Ising model on the Cairo pentagonal lattice, with J₁, J₂, J₄, W and h

The infinite Cairo pentagonal lattice has sites (0,0), (4,4) of type A and (1,−3), (−3,−1), (3,1), (−1,3) of type B, repeated with periods (8,0) and (0,8), with metric R² = x² + y². Each site has a spin σ = ±1, and H = Σ J σᵢσⱼ + Σ W σᵢσⱼσₖ − Σ h σᵢ, counting each pair once, with couplings labelled by symmetry class. W acts on every image of the triangle (5,−1), (0,0), (3,1) (4/3 per site).

class | R² | example | pairs per site
1 | 8 | (5,−1) to (3,1), B–B | 1/3
2 | 10 | (0,0) to (3,1), A–B | 4/3
4 | 26 | (0,0) to (1,5), A–B | 4/3

Bound the ground-state energy per site, E₀, for (J₁, J₂, J₄, W, h) = (20, 16, −4, 3, 58), (8, 2, −1, −1, 1) and (4, −1, 4, −1, 3).

With spatial averages M = ⟨σ⟩, C = ⟨σᵢσⱼ⟩ and T = ⟨σᵢσⱼσₖ⟩, the energy per site is E = (1/3)J₁C₁ + (4/3)J₂C₂ + (4/3)J₄C₄ + (4/3)WT − (1/3)hM_A − (2/3)hM_B. An inequality that holds in every state of a small cluster can be averaged over all the cluster's symmetry images. That makes it a linear constraint on these moments in any configuration, periodic or not. Below, a, b, c, … are the values on a cluster's sites, in order, and brackets give the classes of their pairs. Each step adds a constraint that the last optimum violates, and minimizes E again. The steps were picked from a wider search, with the final certificate known.

For (20, 16, −4, 3, 58), E = −(58/3)M_A − (116/3)M_B + (20/3)C₁ + (64/3)C₂ − (16/3)C₄ + 4T. Term by term, E ≥ −286/3 at the moments (M_A, M_B, C₁, C₂, C₄, T) = (1, 1, −1, −1, 1, −1).
On the pair a (0,0), b (3,1) [types AB; in class 2], L₁ = ⟨(1−a)(1−b)⟩ = 1 − M_A − M_B + C₂ ≥ 0. It was −2 at the last optimum; now linear programming gives E ≥ −170/3 at (−1, 1, −1, −1, 1, −1).
On (5,−1), (3,1) [types BB; in class 1], L₂ = ⟨(1−a)(1−b)⟩ = 1 − 2M_B + C₁ ≥ 0. It was −2; now E ≥ −130/3 at (−1, 1, 1, −1, 1, −1).
On (0,0), (1,5) [types AB; in class 4], L₃ = ⟨(1+a)(1−b)⟩ = 1 + M_A − M_B − C₄ ≥ 0. It was −2; now E ≥ −118/3 at (1, 1, 1, 1, 1, −1).
On the triangle a (5,−1), b (0,0), c (3,1) [types BAB; ac in class 1; bc in 2; ab in 4; abc in T], L₄ = ⟨(1+a)(1−b)(1−c)⟩ = 1 − M_A − C₁ + C₂ − C₄ + T ≥ 0. It was −2; now E ≥ −100/3 at (0, 0, −1, −1, 1, 0).
On a (4,4), b (−1,3), c (0,0), d (3,1) [types ABAB; bc, cd, da in 2; ab in 4], one of a = b, b ≠ c, c ≠ d, d ≠ a must fail. Their failure rates obey (1 − C₄)/2 + 3(1 + C₂)/2 ≥ 1, or L₅ = 2 + 3C₂ − C₄ ≥ 0. It was −2; now E ≥ −98/3 at (1/3, 1/3, −1/3, −1/3, 1, 1/3).
The certificate is E + 98/3 = (49/3)L₁ + (32/3)L₂ + L₃ + 4L₄ + (1/3)L₅, in which no term is negative. From above, a search of periodic cells suggests σ = −1 on type A and σ = +1 on type B. Per cell 0 of 2, 8 of 8 and 8 of 8 pairs are antiparallel, and the moments are (−1, 1, 1, −1, −1, −1), so E₀ = −98/3.
Relative to the ordering energy (a uniformly random configuration’s energy minus this one’s), 98/3, the gap went 192%, 73%, 33%, 20%, 2.0%, 0, and dropping one constraint reopens it to 94% (L₁), 61% (L₂), 4.1% (L₃), 20% (L₄) or 2.0% (L₅).

For (8, 2, −1, −1, 1), E = −(1/3)M_A − (2/3)M_B + (8/3)C₁ + (8/3)C₂ − (4/3)C₄ − (4/3)T. With L₁ to L₅, E ≥ −58/9 at (2/3, 0, −1, −1/3, 1, 1).
On the sites of L₄, L₆ = ⟨(1+a)(1−b)(1+c)⟩ = 1 − M_A + 2M_B + C₁ − C₂ − C₄ − T ≥ 0. It was −7/3; now E ≥ −17/3 at (1/5, 0, −1, −4/5, −2/5, 1).
On the sites of L₄, L₇ = ⟨(1−a)(1−b)(1−c)⟩ = 1 − M_A − 2M_B + C₁ + C₂ + C₄ − T ≥ 0. It was −12/5; now E ≥ −27/5 at (−1, −1/5, −1, −3/5, 1/5, 1).
On the sites of L₁, L₈ = ⟨(1+a)(1+b)⟩ = 1 + M_A + M_B + C₂ ≥ 0. It was −4/5; now E ≥ −31/6 at (−1/2, 0, −1, −1/2, 1/2, 1/2).
The certificate is E + 31/6 = (17/24)L₃ + (3/4)L₅ + (29/48)L₆ + (35/48)L₇ + (7/24)L₈ + (4/3)(1 + C₁). Take σ = +1 only at (5,−1), (0,0), (−5,1), (7,3), (1,5), with periods (8,8), (8,−8) (12-site cell). Per cell 4 of 4, 12 of 16 and 4 of 16 pairs are antiparallel, which matches the optimum, so E₀ = −31/6.
Relative to the ordering energy, 31/6, the gap went 25%, 9.7%, 4.5%, 0, and dropping one constraint reopens it to 0.46% (L₃), 29% (L₅), 18% (L₆), 9.7% (L₇) or 4.5% (L₈). For general couplings the multipliers are (h − 4J₂ − 12J₄ − 12W)/24 on L₃, (4J₂ − 4J₄ + 4W + h)/12 on L₅, (−4J₂ − 12J₄ − 28W − 3h)/48 on L₆, (4J₂ + 12J₄ − 36W + 3h)/48 on L₇, (4J₂ + 12J₄ − 20W − 9h)/24 on L₈ and (J₁ + 4W)/3 on (1 + C₁). Varying h alone, the proof holds for −8 ≤ h ≤ 16/9.

For (4, −1, 4, −1, 3), E = −M_A − 2M_B + (4/3)C₁ − (4/3)C₂ + (16/3)C₄ − (4/3)T. With L₁ to L₈, E ≥ −25/3 at (−1, 0, −1, 1, −1, 1).
On the sites of L₄, L₉ = ⟨(1+a)(1+b)(1−c)⟩ = 1 + M_A − C₁ − C₂ + C₄ − T ≥ 0. It was −2; now E ≥ −8 at (0, 0, −1, 1, −1, 0).
On a (0,0), b (−1,3), c (4,4), d (5,−1) [types ABAB; ab in 2; bc, cd, da in 4], one of a = b, b ≠ c, c ≠ d, d ≠ a must fail. Their failure rates obey (1 − C₂)/2 + 3(1 + C₄)/2 ≥ 1, or L₁₀ = 2 − C₂ + 3C₄ ≥ 0. It was −2; now E ≥ −5 at (1/3, 1/3, −1/3, 1, −1/3, 1/3).
On a (4,4), b (3,1), c (0,0), d (−1,3) [types ABAB; ab, bc, cd in 2; da in 4], one of a = b, b = c, c = d, d ≠ a must fail. Their failure rates obey 3(1 − C₂)/2 + (1 + C₄)/2 ≥ 1, or L₁₁ = 2 − 3C₂ + C₄ ≥ 0. It was −4/3; now E ≥ −29/6 at (−1/2, 0, −1, 1/2, −1/2, 1/2).
The certificate is E + 29/6 = (1/12)L₆ + (13/12)L₇ + (1/6)L₉ + (31/24)L₁₀ + (7/24)L₁₁ + (1/3)(1 + C₁). Take σ = +1 only at (−3,−1), (3,1), (7,3), (4,4), (1,5), with periods (8,8), (8,−8) (12-site cell). Per cell 4 of 4, 4 of 16 and 12 of 16 pairs are antiparallel, which matches the optimum, so E₀ = −29/6.
Relative to the ordering energy, 29/6, the gap went 72%, 66%, 3.4%, 0, and dropping one constraint reopens it to 3.4% (L₆), 43% (L₇), 3.4% (L₉), 36% (L₁₀) or 3.4% (L₁₁). As M_A = −1/2 − (1/4)L₆ − (1/4)L₇ + (1/2)L₉ − (1/8)L₁₀ − (1/8)L₁₁ + (1 + C₁), any configuration within ε of E₀ has −1/2 − 3ε ≤ M_A ≤ −1/2 + 3ε.

The searches whose results were kept took 0.5 s.